Glauber dynamics of the Ising antiferromagnet in a field on the honeycomb bilayer

Every site of the honeycomb bilayer (each site has 3 in-plane bonds and 1 interlayer bond) has a spin + or −. A configuration's weight has a factor 1/2 per bond with equal spins and 2 per +. At rate 1 each site is redrawn given the rest. Bound the generator's least nonzero decay rate Δ, for all large periodic systems whose sides are multiples of 6 cells.

All bounds and ranges are rounded outwards (lower limits down, upper ones up).

Dobrushin's bound. A one-site difference between two coupled copies heals at rate 1. It spreads to a neighbour no faster than its influence, the total variation by which it changes that neighbour's law. So Δ ≥ 1 − Σ influence. Throughout, outside neighbours are treated as independent, even if shared or adjacent, which only adds cases. A site's law, as one neighbour (the partner) changes, with one row for each value of its odds:
other neighbours | odds +:− without the partner | P(+) if the partner is +, − | influence
in-plane bond:
in-plane ++, interlayer + | 1:4 | 1/9, 1/3 | 2/9
in-plane ++, interlayer − | 1:1 | 1/3, 2/3 | 1/3
in-plane +−, interlayer − | 4:1 | 2/3, 8/9 | 2/9
in-plane −−, interlayer − | 16:1 | 8/9, 32/33 | 8/99
interlayer bond:
in-plane +++ | 1:4 | 1/9, 1/3 | 2/9
in-plane ++− | 1:1 | 1/3, 2/3 | 1/3
in-plane +−− | 4:1 | 2/3, 8/9 | 2/9
in-plane −−− | 16:1 | 8/9, 32/33 | 8/99
Here 1 − (3·1/3 + 1·1/3) is −1/3, so it fails.

Pairs. Minus the generator is a sum H of projectors hₓ = 1 − (conditional average over site x), which commute unless adjacent, so H² ≥ H + Σ{h,h′} over bonds. Also {h,h′} ≥ −c(h + h′), with c the two sites' maximal correlation given the rest. The largest distinct values:
bond | their odds without each other | joint weights | c²
in-plane | 1:1, 1:1 | [[1,2], [2,1]] | 3²/(3·3·3·3) = 1/9
interlayer | 1:1, 1:1 | [[1,2], [2,1]] | 3²/(3·3·3·3) = 1/9
So the largest c on each bond equals the largest influence, and this gains nothing on Dobrushin.

Clusters. A semidefinite program shares the products in H² among the bonds and the connected sets of k sites, so that each set's Σb{h,h′} + Σah is ≥ 0 for every boundary. Then Δ ≥ 1 − Σa, summed over the sets that contain a site.
k | shapes | boundary cases | Δ ≥ (each a constant) | Δ ≥ (each a depends on the neighbours) | unknowns in the latter | seconds
2 | 2 | 20 | fails (≈ −0.33) | fails (≈ −0.13) | 16 | 0.02
3 | 2 | 98 | fails (≈ −0.21) | fails (≈ −0.077) | 66 | 0.1
4 | 6 | 467 | fails (≈ −0.14) | fails (≈ −0.048) | 175 | 4

Upper bound. Δ ≤ ⟨H²⟩/⟨H⟩ for any test function. Take Σεₓuₓ, with u = 1, −1 on +, − and ε alternating in sign. With dₓ = hₓuₓ, the ratio is 1 + 2Σ_bonds Re(ε*ε′)⟨dd′⟩/Σ_sites |ε|²⟨d²⟩. Each average lies between its extremes over all boundary conditions of a surrounding patch:
patch | ⟨d²⟩ | ⟨dd′⟩ in-plane | ⟨dd′⟩ interlayer | Δ ≤
8 sites (0.01 s) | 0.311 to 0.75 | 0.071 to 0.231 | 0.077 to 0.21 | 0.614
10 sites (0.02 s) | 0.32 to 0.743 | 0.076 to 0.208 | 0.08 to 0.205 | 0.586
14 sites (0.04 s) | 0.337 to 0.725 | 0.085 to 0.186 | 0.087 to 0.197 | 0.529
20 sites (0.7 s) | 0.383 to 0.703 | 0.092 to 0.174 | 0.099 to 0.175 | 0.467
Per cell, the last is 1 + (−12·0.092 − 4·0.099)/(4·0.703). So Δ ≤ 0.467, and none of these lower bounds is positive.